Anticommutation bounds for Ising bonds with mixed axes in a field on a 9-site fragment of the face-centred cubic lattice

With Pauli matrices X, Y, Z on 9 sites, H is the sum of
−2XᵢXⱼ on i–j = 2–4, 3–4, 3–5, 6–8, 7–8, 7–9
−3ZᵢZⱼ on i–j = 1–2, 1–6, 2–6, 3–7
−Zᵢ on every site
Bound its lowest eigenvalue E₀.

Bounds, including those on the stars' eigenvalues, are rounded outwards (lower ones down, upper ones up). Percentages come from the printed bounds.

The 19 terms alone give E₀ ≥ −6×2 − 4×3 − 9×1 = −33. If strings P anticommute in pairs, (Σ cP)² = Σ c². Split H into such groups, and add up their minima:
  −2X₂X₄ − 3Z₁Z₂ ≥ −√13
  −2X₃X₄ − Z₄ ≥ −√5
  −2X₃X₅ − 3Z₃Z₇ ≥ −√13
  −2X₆X₈ − 3Z₁Z₆ ≥ −√13
  −2X₇X₈ − Z₈ ≥ −√5
  −2X₇X₉ − Z₉ ≥ −√5
  the 7 terms left, one by one, ≥ −9
So E₀ ≥ −3×√13 − 3×√5 − 3 − 6×1 ≥ −26.525.

Halving some terms between two groups does better:
  −X₂X₄ − 3Z₁Z₂ ≥ −√10
  −X₂X₄ − Z₂ ≥ −√2
  −X₃X₄ − 1.5Z₃Z₇ ≥ −√3.25
  −X₃X₄ − Z₄ ≥ −√2
  −X₃X₅ − Z₃ ≥ −√2
  −X₃X₅ − Z₅ ≥ −√2
  −X₆X₈ − 3Z₁Z₆ ≥ −√10
  −X₆X₈ − 3Z₂Z₆ ≥ −√10
  −X₇X₈ − Z₇ ≥ −√2
  −X₇X₈ − Z₈ ≥ −√2
  −X₇X₉ − 1.5Z₃Z₇ ≥ −√3.25
  −X₇X₉ − Z₉ ≥ −√2
  −Z₁ ≥ −1
  −Z₆ ≥ −1
So E₀ ≥ −3×√10 − 7×√2 − 2×√3.25 − 2×1 ≥ −24.992.

Or split H into stars, each with the field on a site and half of each of its bonds. Their lowest eigenvalues are at least −4 for {1}, −4.124 for {2,6}, −3.202 for {3,7}, −2.237 for {4,8} and −1.415 for {5,9}, so E₀ ≥ −25.956.

From above, take a stabilizer state with Z₁ = Z₂ = Z₃ = Z₄ = Z₅ = Z₆ = Z₇ = Z₈ = Z₉ = +1. Then Z₁Z₂ = Z₁·Z₂ = +1, Z₁Z₆ = Z₁·Z₆ = +1, Z₂Z₆ = Z₂·Z₆ = +1 and Z₃Z₇ = Z₃·Z₇ = +1. The other 6 terms average 0, as each anticommutes with one of these (X₂X₄ with Z₂, X₃X₄ with Z₃, X₃X₅ with Z₃, X₆X₈ with Z₆, X₇X₈ with Z₇, X₇X₉ with Z₇). So E₀ ≤ −4×3 − 9×1 = −21.

Diagonalization certifies −23.45848 ≤ E₀ ≤ −23.45847. Relative to that upper bound, the groups are 6.5% off, the stars 11% and the stabilizer state 10%. A moment bound minimizes ⟨H⟩ requiring only ⟨O†O⟩ ≥ 0, for O in the span of 1 and:
  the 27 single Paulis (37 moments after symmetry): E₀ ≥ −26.647, 14% off
  the 19 terms, knowing only which anticommute (Lovász): E₀ ≥ −24.747, 5.5% off
  the terms, with their true products (82 moments): E₀ ≥ −24.341, 3.8% off
  + all strings on a site or bond (273 moments, 0.2 s): E₀ ≥ −23.4640, 0.024% off
  + products of touching terms (337 moments, 0.1 s): E₀ ≥ −23.4601, 0.0069% off
  + products of any two terms (1082 moments, 2 s): E₀ ≥ −23.45848, <0.001% off

Uncertified means of each type of term:
term | Lovász | last relaxation | a ground state
XX | 0.557 | 0.455 | 0.455
ZZ | 0.892 | 0.876 | 0.876
Z | 0.818 | 0.832 | 0.832